Bound states of a waveguide junction with three leads

· · · A B C · ·
· · D E · F G ·
↑ · H I J K L →
M N O P Q · · ·
· · ↓ · · · · ·

The lettered columns are 2, 1, 1, 1, 2, 2 and 2 wide, and the rows, from the top, 2, 2, 2 and 2 high. Each arrow continues its row or column to infinity. With hard walls, bound the eigenvalues λₙ of −∇² below the continuum.

Bounds are rounded outwards (lower ones down, upper ones up). Gaps and binding energies come from the printed numbers.

The leads are 1 and 2 wide, so the continuum's edge is π²/4 = 2.467401. Hersch's method gives each shared border its own number p, and adds p∫ψ² over that border to the energy on one side and −p∫ψ² on the other, which changes nothing in total. Each piece then separates into intervals with these Robin coefficients at their ends (∞ at walls), and λ₁ is at least the lowest piece's level. The table gives each interval's two coefficients and its ground state, with rounded constants and coordinates measured within the piece, and adds up the exact levels, each rounded down.

piece | x ends: ground state | y ends: ground state | level ≥
A | (∞, −0.68): sin(0.949x) | (−0.5, ∞): (2−y) | 0.900
B | (0.68, −1.24): cosh(1.25x + 0.61) | (∞, ∞): sin(πy/2) | −1.551 + 2.467 = 0.916
C | (1.24, ∞): sin(1.19(2−x)) | (−0.8, ∞): sinh(0.713(2−y)) | 1.412 − 0.508 = 0.904
D | (∞, −0.5): sin(1.17x) | (−0.77, ∞): sinh(0.672(2−y)) | 1.358 − 0.452 = 0.906
E | (0.5, ∞): sin(1.84(1−x)) | (−1.56, 0.5): cosh(1.56(2−y) + 0.33) | 3.373 − 2.444 = 0.929
F | (∞, 0.27): sin(0.927x) | (−0.26, 0.8): sin(0.213(2−y) + 0.26) | 0.859 + 0.045 = 0.904
G | (−0.27, ∞): sin(0.561(2−x)) | (−0.02, ∞): sin(0.772(2−y)) | 0.314 + 0.596 = 0.910
H | (∞, −0.67): sin(0.963x) | (−0.31, 0.77): sinh(0.0816(2−y) + 0.11) | 0.927 − 0.007 = 0.920
I | (0.67, 0.05): cos(0.776x − 0.71) | (−0.07, 1.56): sin(0.552(2−y) + 0.34) | 0.602 + 0.304 = 0.906
J | (−0.05, −0.03): cosh(0.202(2−x) − 0.15) | (0.38, ∞): sin(0.972(2−y)) | −0.041 + 0.944 = 0.903
K | (0.03, 0.07): cos(0.221x − 0.13) | (∞, 0.26): sin(0.923y) | 0.048 + 0.851 = 0.899
L | (−0.07, 1.25): sin(0.521(2−x) + 0.39) | (∞, 0.02): sin(0.798y) | 0.271 + 0.636 = 0.907
M | (∞, −0.8): sinh(0.713x) | (∞, 1.25): sin(1.19y) | −0.508 + 1.416 = 0.908
N | (0.8, −1.2): cosh(1.24x + 0.76) | (∞, ∞): sin(πy/2) | −1.548 + 2.467 = 0.919
O | (1.2, −0.42): sin(0.467x + 0.37) | (2.99, 0.31): sin(0.829y + 0.27) | 0.218 + 0.687 = 0.905
P | (0.42, −0.12): cos(0.476x − 0.72) | (∞, 0.07): sin(0.828y) | 0.226 + 0.684 = 0.910
Q | (0.12, ∞): sin(0.855(2−x)) | (∞, −0.38): sin(0.414y) | 0.731 + 0.171 = 0.902

The leads at L and M, with p = −1.25, have π²/4 − 1.25² ≥ 0.904 and the lead at O, with p = −2.99, has π² − 2.99² ≥ 0.929. So λ₁ ≥ 0.899.

Cutting off a lead 1.5 widths down with a Robin wall of coefficient κ leaves a tail that costs at least its threshold minus κ². So λₙ is at least the smaller of that and the cut region's n-th level, which finite elements bound by Lehmann–Goerisch. The same functions, with tails that decay at the rate κ, give upper bounds. Binding is the edge minus the upper bound.

n | widest lead's κ | lower | upper | binding/edge | gap/binding
1 | 1.198 | 1.03084 | 1.03090 | 58.2% | 0.0042%
2 | 1.165 | 1.10984 | 1.10985 | 55.0% | 0.00074%
3 | 0.5727 | 2.13919 | 2.13924 | 13.3% | 0.015%
4 | 0.5281 | 2.18836 | 2.18840 | 11.3% | 0.014%
5 | 0.3232 | 2.36281 | 2.36287 | 4.24% | 0.057%

Neumann cuts at the arrows' tails (Robin ones in narrower leads) leave level 6 at or above 2.543, so exactly five levels lie below the edge. The maps give the trial probabilities in percent (uncertified), with the sign of ψ, or ± where both signs matter.

n = 1, with under 1% in the leads:
 ·  ·  · <1 <1 <1  ·
 ·  · <1 <1  · 12  9
 ·  ·  3 11 17 14 10
<1 <1  4  9 11  ·  ·

n = 2, with under 1% in the leads (rounding makes the sum 99%):
  ·   ·   ·  <1  <1  +1   ·
  ·   ·  <1  <1   · +15 +13
  ·   ·  −3 −10  −9 +12 +14
 <1  <1  −4  −9  −9   ·   ·

n = 3, with 7% in the leads:
  ·   ·   ·  <1  <1  <1   ·
  ·   ·  <1  <1   ·  ±1  −3
  ·   ·  −1  ±1 +19  +8  −3
−17 −13 −17  −7  ±3   ·   ·

n = 4, with 7% in the leads:
  ·   ·   ·  <1 +10 +32   ·
  ·   ·  <1  <1   · +26  ±3
  ·   ·  <1  <1  <1  ±2 −20
 <1  <1  <1  <1  <1   ·   ·

n = 5, with 24% in the leads:
  ·   ·   ·  <1  −2  −3   ·
  ·   ·  −1  −1   ·  ±2  −4
  ·   ·  −2  −4  +8 +17  −5
+21  +4  <1  −1  ±1   ·   ·